13 + 2 unequal charges on the sphere S² with the Yukawa repulsion exp(−2r)/r

15 classical particles lie on the unit sphere in ℝ³: 13 of kind A with charge q = 1 and 2 of kind B with charge q = 4. A pair at chord distance r has the energy qq′ times exp(−2r)/r. Enclose the lowest total energy E₀.

Bounds are rounded outwards (lower ones down, upper ones up). Unless stated otherwise, gaps come from the printed bounds.

Write exp(−2r)/r as f(t), with t = x·y = 1 − r²/2. The zonal polynomials of S² are P₁ = t, P₂ = (3t² − 1)/2, P₃ = (5t³ − 3t)/2, P₄ = (35t⁴ − 30t² + 3)/8, … By the addition theorem, Σ_ij z_i z_j P_k(t_ij) ≥ 0 for any weights z.

First take z = q. Then any h = Σ c_k P_k ≤ f with c₁, c₂, … ≥ 0 gives E₀ ≥ [441c₀ − 45h(1)]/2, as Σq = 21 and Σq² = 45. That is the Delsarte–Yudin problem for M = 49/5 ≈ 9.8 equal particles. If their low multipoles vanished, a particle's partners would have Σ t^j = M⟨t^j⟩ − 1, with the uniform average ⟨t^j⟩, that is −1, 2.2667, −1, 0.96, −1, … The best h of degree m touches f at the nodes t of their Gauss or Radau rule, with weights w, and proves 22.5 Σ w f. The table uses the unrounded t and w.
m | t (w) | f(t) | lower bound
1 | −0.114 (8.8) | 0.03387 | 6.70
2 | −1 (2.09), 0.162 (6.71) | 0.009158, 0.05804 | 9.19
3 | −0.671 (3.88), 0.326 (4.92) | 0.01414, 0.08441 | 10.57
4 | −1 (0.48), −0.578 (3.67), 0.346 (4.64) | 0.009158, 0.01613, 0.08882 | 10.70

A single h touches f at the same t for all pairs, whatever their charges. Instead give pairs of the kinds a and b their own h_ab = c_ab + Σ G_k[a, b] P_k ≤ f. If the matrices G_k are positive semidefinite, each multipole term T_k = ½ Σ_ij q_i q_j G_k[a_i, a_j] P_k(t_ij) is nonnegative, and E is a constant plus Σ_pairs qq′(f − h_ab) + Σ T_k. A certificate of degree 4, checked in interval arithmetic, is
h_AA = 0.10925 + 0.2136 P₁ + 0.1847 P₂ + 0.1133 P₃ + 0.0421 P₄
h_AB = 0.08716 + 0.145 P₁ + 0.0993 P₂ + 0.0414 P₃ + 0.0084 P₄
h_BB = 0.06763 + 0.0985 P₁ + 0.0534 P₂ + 0.0152 P₃ + 0.0017 P₄
The G_k pass an exact positivity test, with determinants 1.5×10⁻⁵, 2.5×10⁻⁶, 8.2×10⁻⁶, 1.0×10⁻⁶. The constant is qq′c_ab for each pair, less ½q² Σ_k G_k[a, a] for each particle:
E₀ ≥ 78 × 0.10925 + 104 × 0.08716 + 16 × 0.06763 − 6.5 × 0.5537 − 16 × 0.1688 = 12.36837.

Semidefinite programs give the best certificates. The middle columns are the dual optimum's nearest shell with at least 0.05 partners, as t (partners), and are uncertified.
degree | A around A | A around B | B around B | lower bound | seconds
1 | −0.011 (12) | −0.152 (13) | −0.307 (1) | 6.87 | 0.05
2 | 0.306 (9.25) | 0.102 (9.57) | −0.144 (1) | 9.68 | 0.08
4 | 0.6 (4.87) | 0.262 (8.09) | −0.125 (0.28) | 12.376 | 0.2
5 | 0.626 (4.15) | 0.333 (7.17) | −0.757 (1) | 12.702 | 0.2
6 | 0.63 (3.98) | 0.366 (6.5) | −1 (1) | 12.7909 | 0.2
10 | 0.632 (3.95) | 0.366 (6.5) | −1 (1) | 12.7953 | 0.3
18 | 0.632 (3.94) | 0.366 (6.5) | −1 (1) | 12.7968 | 0.8

The best of 800 numerical descents (point group C2v) has its nearest pairs in these ranges (up to four in a row).
pairs | t (partners) | energy of all such pairs
A around A | 0.68 to 0.57 (4), 0.49 (0.15), 0.05 to 0.004 (1.54), −0.13 to −0.21 (1.69) | 6.6862
A around B | 0.42 to 0.36 (6), −0.29 to −0.3 (4), −0.46 (1), −0.89 (2) | 5.9179
B around B | −0.58 (1) | 0.2583
So 12.7968 ≤ E₀ ≤ 12.8624. Relative to the upper bound, the gap is 17% with a single h of degree 4, and with matrices 47% at degree 1, 25% at 2, 3.8% at 4, 1.2% at 5, 0.56% at 6, 0.52% at 10 and 0.51% at 18.

From unrounded values, the last gap comes from f − h on AA pairs (35%), f − h on AB pairs (18%), T₆ (11%), T₅ (9%) and other terms, each no larger (27% in all). In the degree-18 certificate, the top eigenvectors of G₁, G₂, …, times the charges, weight a B 2.55, 1.94, 1.19, 0.32, −0.63, −1.61 times as much as an A, against the charge ratio 4.